Sums of squares for a spin-½ chain with XIZ and XX terms

Each site n ∈ ℤ has a spin ½, with Pauli matrices Xₙ, Yₙ, Zₙ, and

H = Σₙ [−XₙZₙ₊₂ + 1.5 XₙXₙ₊₁].

Bound the ground-state energy per site, e, by writing H as a constant plus squares.

Bounds are rounded outwards (lower ones down, upper ones up), but values after ≈ are rounded to the nearest. Gaps come from the printed numbers.

Term by term, e ≥ −2.5. Anticommuting terms do better: (−X₁Z₃ + 1.5X₂X₃)² = 3.25, so e ≥ −√3.25 ≥ −1.803.

A square A†A has a nonnegative mean, and a Pauli string's lies in [−1, 1]. Write ≃ for equality once summed over translates.
A = 10 − 2iY₄ + 9X₃X₄ − 4X₁Z₃ − 2X₃Z₅ has A†A = 205 + 180X₃X₄ + 36X₃Z₄ − 36X₄Z₅ − 80X₁Z₃ − 40X₃Z₅ ≃ 205 + 180X₁X₂ − 120X₁Z₃.
The summand of H is then ≃ (1/120) A†A − 41/24, so e ≥ −41/24 ≈ −1.7083.

A better choice:
B = 4 + 3iY₃ + 5X₃X₄ − 3X₄X₅ − 5X₁Z₃ has B†B = 84 + 40X₃X₄ − 30Z₃X₄ − 24X₄X₅ − 30X₁X₃ − 40X₁Z₃ − 30X₃X₅ + 30X₁Z₃X₄X₅ ≃ 84 + 16X₁X₂ − 30Z₁X₂ − 60X₁X₃ − 40X₁Z₃ + 30X₁Z₃X₄X₅.
C = 8 − 2iY₄ + 4X₃X₄ + 3X₄X₅ − 2X₁Z₃ − 2X₃Z₅ has C†C = 101 + 64X₃X₄ + 16X₃Z₄ + 48X₄X₅ − 16X₄Z₅ + 12Z₄X₅ − 32X₁Z₃ + 24X₃X₅ − 32X₃Z₅ − 12X₁Z₃X₄X₅ ≃ 101 + 112X₁X₂ + 12Z₁X₂ + 24X₁X₃ − 64X₁Z₃ − 12X₁Z₃X₄X₅.
The summand of H is then ≃ 0.005 B†B + 0.0125 C†C − 1.6825 + 0.02 X₁X₂, so e ≥ −1.6825 − 0.02 = −1.7025.

Matrix-product states of bond dimension χ give e ≤ −1.6571 (χ = 2), −1.66062 (χ = 4) and −1.66063 (χ = 8 to 32). From its unrounded means, the best has ⟨B†B⟩ = 3.58 and ⟨C†C⟩ = 1.76. With their weights these contribute 0.0179 + 0.0220 = 0.0399 to its excess of about 0.0419 over −1.7025, and the leftover strings the rest. The best product state found has −1.65139, which puts the correlation energy at about 0.00924. Gaps to −1.66063 below are fractions of that.

A semidefinite program finds the best squares built from all strings, of limited length, in a window of sites, with leftover terms of H bounded by their size:

most factors | most sites spanned | window | strings | e ≥ | gap | time
1 | 1 | 4 | 13 | −2.172 | 55× | 0.02 s
1 | 1 | 12 | 37 | −2.172 | 55× | 0.03 s
2 | 2 | 4 | 40 | −1.691 | 329% | 0.03 s
2 | 2 | 10 | 112 | −1.672 | 123% | 0.2 s
2 | 3 | 6 | 100 | −1.6650 | 47% | 0.1 s
3 | 3 | 4 | 112 | −1.691 | 329% | 0.08 s
3 | 3 | 6 | 208 | −1.66118 | 6.0% | 0.7 s
2 | 3 | 10 | 184 | −1.6642 | 39% | 1 s
3 | 3 | 8 | 304 | −1.66088 | 2.7% | 4 s
3 | 4 | 6 | 397 | −1.66087 | 2.6% | 3 s

So −1.66087 ≤ e ≤ −1.66063. The lower bound comes from the row (3, 4, 6), by a separate certificate that is not printed.

uncertified mean | best row's optimum | trial state
XₙZₙ₊₂ | 0.309 | 0.308
XₙXₙ₊₁ | −0.901 | −0.902
ZₙXₙ₊₁ | −0.282 | −0.282
XₙXₙ₊₂ | 0.894 | 0.895
XₙZₙ₊₂Xₙ₊₃Xₙ₊₄ | −0.283 | −0.282